Boundary terms in a cluster bound for the Hubbard model on the dimerized zigzag ladder at n = 1

Spin-½ electrons move on an infinite one-dimensional lattice with sites A and B in each cell. Each cell's bonds, with the far end's cell offset in brackets, are of three types:
  α (strong): A–B, with t = 1
  β (weak): B–A(1), with t = 0.7
  γ (second neighbours): A–A(1), B–B(1), with t = 0.25
Each site has four bonds.

  H = −Σ_bonds t T_ij + Σ_sites U d_i,

with T_ij = Σ_σ (c†_iσ c_jσ + h.c.), n_i = n_i↑ + n_i↓ and d_i = n_i↑ n_i↓. Here U = 2. There is n = 1 electron per site, and e is the ground-state energy per site.

Take the cluster A0 B0 A1 B1 A2 B2, with sites numbered 1 to 6 in that order. Sites are named by position, so B1 is site B of cell 1. Which equalities between the means of equivalent operators raise its lower bound on e most, starting from equal weights?

Bounds are rounded outwards (lower ones down, upper ones up). Gaps and percentages come from the printed numbers.

Averaging a ground state over the lattice's symmetries keeps its energy and gives equivalent terms equal means. All sites are equivalent. So if a cluster operator h has the same total coefficient, for each type of term, as one cell of H − μ Σ n_i, then 2e − 2μ = ⟨h⟩, which is at least the lowest level λ of h over all sectors of particle number and Sᶻ. Each bound has its own best μ, and a cluster's means refer to a mixture of the lowest states of h with the right density. The cluster has the bonds α 12 34 56, β 23 45, γ 13 24 35 46. Equal weights give
  h = −(1/3)(T_12 + T_34 + T_56) − 0.35(T_23 + T_45) − 0.125(T_13 + T_24 + T_35 + T_46) + (2/3)(d_1 + d_2 + d_3 + d_4 + d_5 + d_6) − μ[(1/3)(n_1 + n_2 + n_3 + n_4 + n_5 + n_6)],
and e ≥ −0.7782 at μ ≈ 1.70. The largest sector has 400 states. Some of the means that should agree are (uncertified)
  d_1 0.176, d_2 0.150, d_3 0.160;
  T_12 1.555, T_34 1.412;
  T_13 0.011, T_24 0.074;
  n_1 1.068, n_2 0.954, n_3 0.978.

Upper bounds come from trial states. Uncorrelated sites, filled at random so as to minimize just the on-site terms, have energy 0. A Hartree–Fock state (local spins up to 0.18, hardly any net spin) gives e ≤ −0.6316. Matrix-product states of bond dimension 16 and 40 give e ≤ −0.7204 and −0.7211. A gap is the distance from a lower bound to −0.7211, relative to the energy 0.7211 gained over the uncorrelated sites.

If operators F and G are equivalent in the lattice, a multiple of F − G may be added to h, and the best one forces ⟨F⟩ = ⟨G⟩. Below, operators are averaged over the permutations generated by (1 6)(2 5)(3 4). We write S_i for the spin at i, X_ij = Σ_σ (c†_iσ c_jσ + h.c.) n_i,−σ, Y_ij = Σ_σ (c†_iσ c_jσ + h.c.)(n_i,−σ − n_j,−σ)², S_ij = ½ c†_i σ c_j + h.c. (σ being the Pauli matrices) and R_kij = c†_k↑ c†_k↓ (c_i↓ c_j↑ + c_j↓ c_i↑) + h.c. For the five types of operator whose means disagree most, among simple ones on up to three orbitals, imposing just the most violated relation gives
  Y_12 − Y_34, with mean 0.225: e ≥ −0.7697;
  X_12 − X_34, with mean 0.194: e ≥ −0.7706;
  n_3 T_12 − n_2 T_34, with mean 0.189: e ≥ −0.7745;
  T_12 − T_34, with mean 0.143: e ≥ −0.7745;
  n_1 − n_2, with mean 0.114: e ≥ −0.7749.
Each step below makes such trials and keeps the best, reoptimizing all coefficients. An arrow is a translation, and ~ another symmetry.
step | F | G | their sites | ⟨F⟩, ⟨G⟩ before | both after | lower bound | its rise as a share of the starting gap
1 | Y_12 | Y_34 | A0 B0 → A1 B1 | 1.383, 1.158 | 1.313 | −0.7697 | 15%
2 | n_2 S_3·S_4 | n_3 S_1·S_2 | B0 A1 B1 ~ A1 A0 B0 | −0.308, −0.426 | −0.349 | −0.7584 | 20%
3 | n_1 T_23 | n_3 T_45 | A0 B0 A1 → A1 B1 A2 | 0.998, 0.861 | 0.891 | −0.7549 | 6.1%
4 | d_3 T_45 | d_1 T_23 | A1 B1 A2 → A0 B0 A1 | 0.155, 0.103 | 0.131 | −0.7496 | 9.3%
5 | R_346 | R_124 | A1 B1 B2 → A0 B0 B1 | −0.137, −0.161 | −0.153 | −0.7484 | 2.1%
6 | n_1 d_2 | n_2 d_1 | A0 B0 ~ B0 A0 | 0.066, 0.047 | 0.055 | −0.7471 | 2.3%
7 | X_32 | X_23 | A1 B0 ~ B0 A1 | 0.439, 0.409 | 0.421 | −0.7465 | 1.1%
8 | n_1 n_2 n_4 | n_1 n_3 n_4 | A0 B0 B1 ~ A0 A1 B1 | 0.757, 0.734 | 0.751 | −0.7461 | 0.7%
9 | Y_13 | Y_24 | A0 A1 ~ B0 B1 | 0.015, 0.002 | 0.008 | −0.7459 | 0.4%
10 | R_213 | R_324 | B0 A0 A1 ~ A1 B0 B1 | 0.280, 0.273 | 0.276 | −0.7457 | 0.4%
11 | S_3·S_24 | S_2·S_13 | A1 B0 B1 ~ B0 A0 A1 | −0.283, −0.290 | −0.286 | −0.7455 | 0.4%
12 | n_1 n_2 n_3 | n_2 n_3 n_4 | A0 B0 A1 ~ B0 A1 B1 | 0.707, 0.701 | 0.705 | −0.7454 | 0.2%

At step 2 the largest mismatch, 0.194 between X_12 and X_21, would have gained 0.0040, against 0.0113 for the one kept. Steps 1, 2, 3, 4, 5, 6, 7, 8, 9, 10, 11 and 12 bring in operators that h did not contain. Rounded to three decimals, the final certificate, at μ = 1.312, adds to h
  0.188(Y_12 − Y_34) + 0.28(n_2 S_3·S_4 − n_3 S_1·S_2) + 0.279(n_1 T_23 − n_3 T_45) + 0.293(d_3 T_45 − d_1 T_23) + 0.085(R_346 − R_124) + 0.459(n_1 d_2 − n_2 d_1) + 0.117(X_32 − X_23) + 0.074(n_1 n_2 n_4 − n_1 n_3 n_4) + 0.062(Y_13 − Y_24) + 0.144(R_213 − R_324) + 0.177(S_3·S_24 − S_2·S_13) + 0.065(n_1 n_2 n_3 − n_2 n_3 n_4).
With 0, 1, 2, … electrons the lowest levels are about 0.00, −1.22, −2.57, −3.35, −3.92, −4.06, −4.115, −4.084, −4.03, −3.54, −2.99, −2.14, −1.25. The proved minimum gives e ≥ [−4.1147 + 1.312 × 2]/2 ≥ −0.7454.

Optimizing the weights of H's terms imposes 6 relations and gives −0.7450. Whole families, with P_ij = c†_i↑ c†_i↓ c_j↓ c_j↑ + h.c., add to that:
family | more relations | lower bound | share of that gap closed
+ X_ij | 6 | −0.7446 | 1.7%
+ n_i d_j | 6 | −0.7447 | 1.3%
+ R_kij | 6 | −0.7447 | 1.3%
+ d_k T_ij | 6 | −0.7448 | 0.8%
+ d_k S_i·S_j | 6 | −0.7448 | 0.8%
+ n_k S_i·S_j | 6 | −0.7449 | 0.4%
+ S_i·S_j | 2 | −0.7449 | 0.4%
+ S_k·S_ij | 6 | −0.7449 | 0.4%
+ n_i n_j | 2 | −0.7449 | 0.4%
+ P_ij | 2 | −0.7449 | 0.4%
+ n_k T_ij | 6 | −0.7449 | 0.4%
+ n_k n_i n_j | 2 | −0.7449 | 0.4%
+ d_i d_j | 2 | −0.7449 | 0.4%
+ the families on up to two orbitals together | 22 | −0.7445 | 2.1%
+ the families on up to three orbitals together | 60 | −0.7445 | 2.1%
The first eight families' largest mismatches at the optimized weights are X_12 0.793 against X_21 0.775; n_1 d_2 0.059 against n_2 d_1 0.053; R_134 0.010 against R_356 −0.001; d_1 T_23 0.140 against d_3 T_45 0.136; d_1 S_3·S_4 −0.062 against d_3 S_5·S_6 −0.064; n_1 S_3·S_4 −0.395 against n_3 S_5·S_6 −0.399; S_3·S_4 −0.394 against S_1·S_2 −0.398; S_3·S_14 0.012 against S_2·S_14 0.008.
The family Y_ij, with two relations, gains next to nothing alone and has no row. The last row took 0.9 s from a warm start, and the twelve chosen relations reach 97% of its gain over their starting point.

The gap 0.0234 of the best bound splits among the terms of H by the difference of their uncertified means:
term | coefficient per site | mean in the bound | in the best trial state | part of the gap
d_i | 2 | 0.1644 | 0.1565 | −0.016
T_ij on α bonds | −0.5 | 1.5694 | 1.6306 | −0.031
T_ij on β bonds | −0.35 | 0.8184 | 0.6150 | 0.071
T_ij on γ bonds | −0.25 | 0.0086 | 0.0142 | −0.001

Result: −0.7445 ≤ e ≤ −0.7211, a gap of 3.2%. The lower bound comes from adding the families on up to two orbitals together, by a separate certificate that is not shown. The best mean-field energy found, −0.6316, is too high by 0.0895 to 0.1129.